The ground-state spin of spins 5/2 on a square gyrobicupola

All 16 sites have spin s = 5/2. H = Σ J Sᵢ·Sⱼ over 32 bonds:
J = 1 on the path 1–2–…–8, 1–8, 1–9, 1–16, 2–9, 2–13, 3–10, 3–13, 4–10, 4–14, 5–11, 5–14, 6–11, 6–15, 7–12, 7–15, 8–12, 8–16, 9–10, 9–12, 10–11, 11–12, 13–14, 13–16, 14–15, 15–16
Without diagonalizing, which total spin from 0 to 40 has the least energy E(S)? M is the total Sᶻ.

Bounds are rounded outwards (lower ones down, upper ones up). Differences and the percentage come from the printed bounds.

Lieb–Mattis fails on the loop 1–2–9–1, with its 3 antiferromagnetic bonds. A best collinear state turns 4, 8, 9, 11, 13, 15 down and frustrates 1–2, 1–16, 2–3, 3–10, 5–6, 5–14, 6–7, 7–12, for an energy −200 + 2×50 = −100 and |M| = 10. Others tie with it at |M| = 0 and 5. A matrix-product state certifies E(0) ≤ −139.83. Any sector with a lower bound above that is out.

Split H − 5M into solvable pieces and their symmetry images, whose minima add up to a lower bound. S(A) sums the spins on the sites A, and a ⊗ b → c gives the sizes of two spins and of their sum. M′ is a piece's own M:
  0.5 S(1,2,9)² − 2.5M′ is least at spin 3/2: 0.5×3.75 − 2.5×(3/2) = −1.875 [8 images]
  S(9,11)·S(10,12) − 2.5M′ is least at 5 ⊗ 5 → 2: −27 − 2.5×2 = −32; likewise S(13,15)·S(14,16)
The pieces' fields total 2×2.5 = 5 on every site. Subtract the squares' s(s+1) terms, 105. The sum is −8×1.875 − 2×32 − 105 = −184, so at M = S, E(S) ≥ −184 + 5S. That reaches −139.83 at S ≈ 8.83, and excludes S ≥ 9.

A moment bound minimizes ⟨H⟩ requiring only ⟨O†O⟩ ≥ 0 for spin polynomials O of a given degree (at degree 3, scalars and vectors on connected sites), and that S² acts as S(S+1) in the moments used. Optimality adds two facts about a sector's lowest state: ⟨[H, Sᵢ·Sⱼ×Sₖ]⟩ = 0, and ⟨[O, [H, O]]⟩ ≥ 0 for O = Σ c Sᵢ·Sⱼ. Certified bounds on E(S) (costs are for S = 0), with a dash where one wasn't run:
S | multiplets | degree 1 (12 moments, <0.1 s) ≥ | degree 2 (518, 1 s) ≥ | + optimality (518, 2 s) ≥ | + degree 3 (3333, 25 s) ≥ | trial ≤
0 | 1.7×10⁹ | −175.01 | −144.89 | −144.19 | −142.61 | −139.83
1 | 4.9×10⁹ | −174.61 | −144.49 | −143.81 | −142.28 | −139.28
2 | 7.9×10⁹ | −173.81 | −143.68 | −143.01 | −141.54 | −138.40
3 | 1.0×10¹⁰ | −172.61 | −142.44 | −141.80 | −140.37 | −137.19
4 | 1.2×10¹⁰ | −171.01 | −140.79 | −140.17 | −138.77 | –
5 | 1.4×10¹⁰ | −169.01 | −138.72 | – | – | –
6 | 1.4×10¹⁰ | −166.61 | −136.24 | – | – | –
7 | 1.4×10¹⁰ | −163.81 | −133.33 | – | – | –
8 | 1.4×10¹⁰ | −160.61 | −130.00 | – | – | –
The spins not listed are already excluded.

Degree 1 removes none; degree 2 removes S = 5 to 8; optimality removes none; degree 3 removes S = 4. E(0) is enclosed to 2.78 (2.0% of 139.83). The bounds don't decide among S = 0 to 3. The trial energy for S = 1 is 0.55 above that for 0, and E(1) is enclosed to 3.

Uncertified, symmetrized ⟨Sᵢ·Sⱼ⟩ at S = 0 in the last relaxation (trial state in brackets), for one bond of each symmetry class: −4.09 (−3.77) on 1–2, −3.42 (−3.49) on 1–9, −6.89 (−6.72) on 9–10.